The equation of state of the Kondo lattice model on the two-leg ladder

Spin-½ electrons move on an infinite one-dimensional lattice with sites A and B in each cell. Each site i also has a localized spin ½, labelled i′. Each cell's bonds, with the far end's cell offset in brackets, are of two types:
  α (legs): A–A(1), B–B(1), with t = 1
  β (rungs): A–B, with t = 0.5
Each site has three bonds.

  H = −Σ_bonds t T_ij + Σ_sites J_K S_i·S_i′,

with T_ij = Σ_σ (c†_iσ c_jσ + h.c.), n_i = n_i↑ + n_i↓ and S_i the spin at i. Here J_K = 0.5. Let e(n) be the ground-state energy per site at n electrons per site. What do bounds on it prove about the chemical potential, the charge gap at n = 1 and phase separation?

Bounds are rounded outwards (lower ones down, upper ones up), the lines' intercepts down and trial values Φ up. Percentages come from the printed numbers.

Lower bounds come from Anderson's argument. In a symmetry-averaged state equivalent terms have equal means, so one cell of H − μ Σ n_i has the same mean as any cluster operator h with the same total coefficient for each type of term. That mean is at least the lowest level of h over all particle numbers. All sites are equivalent. The coefficients are optimized on the sites A0 B0 A1, and then on A0 B0 A1 B1 A2, there with T_ij and S_i·S_j allowed on further pairs, in 12 s a point. Sites are named by position, so B1 is site B of cell 1. Upper bounds are from matrix-product states of bond dimension up to 56. The gap between the two is given relative to the energy that the upper bound gains over uncorrelated sites, filled at random so as to minimize just the on-site terms.

At n = 1, with sites numbered from 1 as listed, the coefficients on three sites round to
  h = −2 T_13 − 0.5 T_12 + S_1·S_1′.
With 0, 1, 2, … electrons the lowest levels are about 0.00, −2.47, −4.149, −4.149, −4.149, −2.47, 0.00. The proved minimum gives e ≥ −4.1489/2 ≥ −2.075.

The table's other lower bounds, including all those on 5 sites, come from separate certificates that are not shown. Unless stated otherwise, what follows uses the better lower bound in each row. Each certificate holds at every density, as a line of slope μ below e(n).
n | lower bound, 3 sites | lower bound, 5 sites | upper bound | uncorrelated sites | gap | the better bound's line
1/6 | −0.456 | −0.450 | −0.411 | −0.063 | 11% | −0.001 − 2.694n
1/4 | −0.684 | −0.659 | −0.583 | −0.094 | 16% | −0.065 − 2.378n
1/3 | −0.911 | −0.857 | −0.729 | −0.125 | 21% | −0.072 − 2.357n
1/2 | −1.302 | −1.165 | −0.960 | −0.188 | 27% | −0.439 − 1.452n
2/3 | −1.681 | −1.370 | −1.144 | −0.250 | 25% | −0.744 − 0.94n
3/4 | −1.806 | −1.436 | −1.210 | −0.281 | 24% | −0.947 − 0.653n
1 | −2.075 | −1.519 | −1.324 | −0.375 | 21% | −1.519
7/6 | −1.921 | −1.482 | −1.258 | −0.313 | 24% | −1.996 + 0.44n
5/4 | −1.806 | −1.436 | −1.210 | −0.281 | 24% | −2.25 + 0.651n
Exactly, e(0) = 0 and e(2) = 0.

Since e is convex, its slopes on either side of n lie between those of any chords to a lower and a higher density. The best chords give:
  n = 1/6: μ ≥ (−0.450 − 0)/(1/6) ≥ −2.70 and μ ≤ (−0.729 + 0.450)/(1/6) ≤ −1.67
  n = 1/4: μ ≥ (−0.659 − 0)/0.25 ≥ −2.64 and μ ≤ (−0.960 + 0.659)/0.25 ≤ −1.20
  n = 1/3: μ ≥ (−0.857 − 0)/(1/3) ≥ −2.58 and μ ≤ (−1.144 + 0.857)/(1/3) ≤ −0.86
  n = 1/2: μ ≥ (−1.165 + 0.411)/(1/3) ≥ −2.27 and μ ≤ (−1.324 + 1.165)/0.5 ≤ −0.31
  n = 2/3: μ ≥ (−1.370 + 0.583)/(5/12) ≥ −1.89 and μ ≤ (−1.324 + 1.370)/(1/3) ≤ 0.14
  n = 3/4: μ ≥ (−1.436 + 0.729)/(5/12) ≥ −1.70 and μ ≤ (−1.258 + 1.436)/(5/12) ≤ 0.43
  n = 1: μ ≥ (−1.519 + 0.960)/0.5 ≥ −1.12 and μ ≤ (−1.210 + 1.519)/0.25 ≤ 1.24
  n = 7/6: μ ≥ (−1.482 + 1.210)/(5/12) ≥ −0.66 and μ ≤ (0 + 1.482)/(5/6) ≤ 1.78
  n = 5/4: μ ≥ (−1.436 + 1.324)/0.25 ≥ −0.45 and μ ≤ (0 + 1.436)/0.75 ≤ 1.92
The charge gap at n = 1, the jump of the slope, is at most 1.24 + 1.12 = 2.36. Chords cannot show that it is positive.

If two densities coexist, e is linear between them. That rules out these pairs, and any that enclose them:
  0 and 1/2: mixed with weights 2/3 and 1/3, they have energy at least −0.389, but e(1/6) ≤ −0.411;
  1/4 and 1: mixed with weights 2/3 and 1/3, they have energy at least −0.946, but e(1/2) ≤ −0.960;
  1/3 and 7/6: mixed with weights 1/2 and 1/2, they have energy at least −1.170, but e(3/4) ≤ −1.210;
  1 and 2: mixed with weights 3/4 and 1/4, they have energy at least −1.140, but e(5/4) ≤ −1.210.

At a given μ the density minimizes e − μn. A line a + sn and a trial value Φ of e − μn then require a + (s − μ)n ≤ Φ.
  At μ = −2 the state with n = 1/4 reaches −0.083, so n ≥ (−0.083 + 0.001)/(−2.694 + 2) ≥ 0.11 and n ≤ (−0.083 + 0.744)/(−0.94 + 2) ≤ 0.63.
  At μ = −1.4 the state with n = 1/3 reaches −0.262, so n ≥ (−0.262 + 0.001)/(−2.694 + 1.4) ≥ 0.20 and n ≤ (−0.262 + 1.519)/(0 + 1.4) ≤ 0.90.
  At μ = −0.7 the state with n = 3/4 reaches −0.685, so n ≥ (−0.685 + 0.072)/(−2.357 + 0.7) ≥ 0.36 and n ≤ (−0.685 + 1.996)/(0.44 + 0.7) ≤ 1.15.
  At μ = 0 the state with n = 1 reaches −1.324, so n ≥ (−1.324 + 0.744)/(−0.94) ≥ 0.61 and n ≤ (−1.324 + 2.250)/0.651 ≤ 1.43.